Barta's bound for the Heisenberg model on a 16-site fragment of the simple cubic lattice

For 16 spins 1/2, H = Σ Sᵢ·Sⱼ over 26 bonds: 1–2, 1–3, 1–5, 2–4, 2–6, 3–4, 3–7, 4–8, 5–6, 5–7, 5–11, 6–8, 6–12, 7–8, 7–13, 8–14, 9–10, 9–11, 10–12, 11–12, 11–13, 11–15, 12–14, 12–16, 13–14, 15–16. Bound the lowest energy E with total Sᶻ = 0, and the step from E to the lowest energy with Sᶻ = 1.

Bounds are rounded outwards (lower ones down, upper ones up) unless marked “about”. Errors and the step's range come from the printed bounds.

Rotating the sublattice {1,4,6,7,10,11,14,16} by π about z (Marshall) makes every exchange element −1/2, so E ≥ min Hψ/ψ for any ψ > 0 on the 12,870 configurations with 8 spins down. By Lieb–Mattis the ground state has spin (8 − 8)/2 = 0, so E is its energy. If a counts antiparallel bonds, ψ = 1 has Hψ/ψ = 6.5 − a. As a is at most 26 and averages 26×2×8×8/(16×15) = 208/15, −19.5 ≤ E ≤ −7.366.

Take ψ = tᵃ with t = 1.26. Exchanging an antiparallel bond's spins adds −½t^(the change in a) to the diagonal energy. The worst configuration at each a:
a | configurations | down spins of the worst | Hψ/ψ
26 | 2 | {2,3,5,8,9,12,13,15} | −6.5 − ½(2t⁻² + 5t⁻⁴ + 10t⁻⁵ + 6t⁻⁶ + 2t⁻⁷ + t⁻⁸) ≥ −10.723
24 | 4 | {2,3,5,8,10,12,13,15} | −5.5 − ½(t² + t⁻² + 2t⁻³ + 8t⁻⁴ + 8t⁻⁵ + 4t⁻⁶) ≥ −10.455
22 | 22 | {1,4,6,7,9,12,14,15} | −4.5 − ½(2 + 4t⁻¹ + 3t⁻² + 4t⁻³ + 6t⁻⁴ + 2t⁻⁵ + t⁻⁶) ≥ −10.663
21 | 52 | {1,2,3,8,9,12,13,15} | −4 − ½(t⁵ + 2t⁻¹ + 4t⁻² + 3t⁻³ + 4t⁻⁴ + 5t⁻⁵ + 2t⁻⁶) ≥ −10.222
20 | 102 | {1,3,6,8,9,12,13,15} | −3.5 − ½(t² + 2t + 2 + 2t⁻¹ + 3t⁻² + 6t⁻³ + 4t⁻⁴) ≥ −10.586
19 | 168 | {2,3,5,6,8,9,13,15} | −3 − ½(t⁷ + 2 + t⁻¹ + 3t⁻² + 5t⁻³ + 5t⁻⁴ + 2t⁻⁵) ≥ −10.420
18 | 430 | {2,3,5,8,9,11,13,15} | −2.5 − ½(t⁸ + 2t² + 1 + t⁻² + 4t⁻³ + 6t⁻⁴ + 2t⁻⁵ + t⁻⁶) ≥ −10.709
17 | 876 | {2,3,6,7,8,9,12,15} | −2 − ½(t⁴ + t³ + t² + t + 2 + 3t⁻¹ + 6t⁻² + 2t⁻³) ≥ −10.265
16 | 1330 | {1,3,6,8,9,12,14,15} | −1.5 − ½(t⁴ + 2t² + 4t + 3 + 4t⁻¹ + 2t⁻²) ≥ −10.586
15 | 1872 | {3,4,5,6,10,11,12,13} | −1 − ½(2t³ + 2t² + 4t + 5 + 2t⁻¹) ≥ −10.402
14 | 2292 | {1,4,5,8,9,11,13,15} | −0.5 − ½(t⁸ + 3t² + 7 + 2t⁻¹ + t⁻²) ≥ −10.667
13 | 2084 | {2,3,4,5,9,11,13,15} | −½(t⁸ + t⁵ + 3t² + t + 1 + 2t⁻¹ + 3t⁻² + t⁻³) ≥ −10.265
12 | 1668 | {2,4,5,7,9,11,13,15} | 0.5 − ½(t⁸ + t⁴ + 4t² + 4t + 2) ≥ −10.632
11 | 1112 | {1,2,4,5,9,11,13,15} | 1 − ½(t⁸ + 2t³ + 6t² + t + 1) ≥ −10.070
10 | 524 | {1,3,5,7,10,11,13,15} | 1.5 − ½(2t⁶ + 4t⁴ + t² + 2t + t⁻²) ≥ −9.912
9 | 220 | {1,3,5,7,9,11,13,14} | 2 − ½(t⁶ + 4t⁴ + t³ + 2t² + t) ≥ −8.260
8 | 92 | {1,3,5,7,9,11,13,15} | 2.5 − ½(t⁸ + 2t⁶ + 3t⁴ + 2t²) ≥ −10.047
7 | 16 | {1,3,4,5,7,8,13,14} | 3 − ½(t⁶ + 2t⁴ + t³ + 3t²) ≥ −4.903
6 | 2 | {1,2,3,4,7,8,13,14} | 3.5 − ½(2t⁶ + 2t⁴ + 2t³) ≥ −5.023
4 | 2 | {1…8} | 4.5 − ½(2t⁷ + 2t⁵) ≥ −3.718
So E ≥ −10.723. Raising t worsens the row a = 18, and lowering it a = 26. Numerically, those values of a hold 11% and 12% of the true state's weight.

For comparison, H is the sum of the stars of 2, 3, 4 and 5 bonds around {1,4,6,7,10,11,14,16}, with the minima −(2 + 2)/4, −(3 + 2)/4, −(4 + 2)/4 and −(5 + 2)/4, so E ≥ −2×1 − 3×1.25 − 2×1.5 − 1.75 = −10.5.

The eigenvector certifies −9.67302 ≤ E ≤ −9.67301. Barta's and Rayleigh's bounds, each optimized, with parameters counted after symmetry and errors relative to that upper end:
  tᵃ (1 parameter): −10.716 (11%) and −9.210 (4.8%)
  a factor per bond (15 parameters): −10.447 (8.0%) and −9.438 (2.4%)
  + pairs at distance 2 (32 parameters, 0.2 s): −10.273 (6.2%) and −9.554 (1.2%)
  + all pairs (44 parameters, 0.6 s): −10.121 (4.6%) and −9.611 (0.64%)
Rayleigh's best t is about 1.355, and at its unrounded value Barta's bound is about −16.3.

With 7 spins down, such functions give [−9.601, −9.094]. So by them alone the singlet–triplet gap lies between −9.601 + 9.611 = 0.01 and −9.094 + 10.121 = 1.027. That sector's eigenvector certifies [−9.13299, −9.13298], and the two eigenvectors narrow the difference to [0.54002, 0.54004].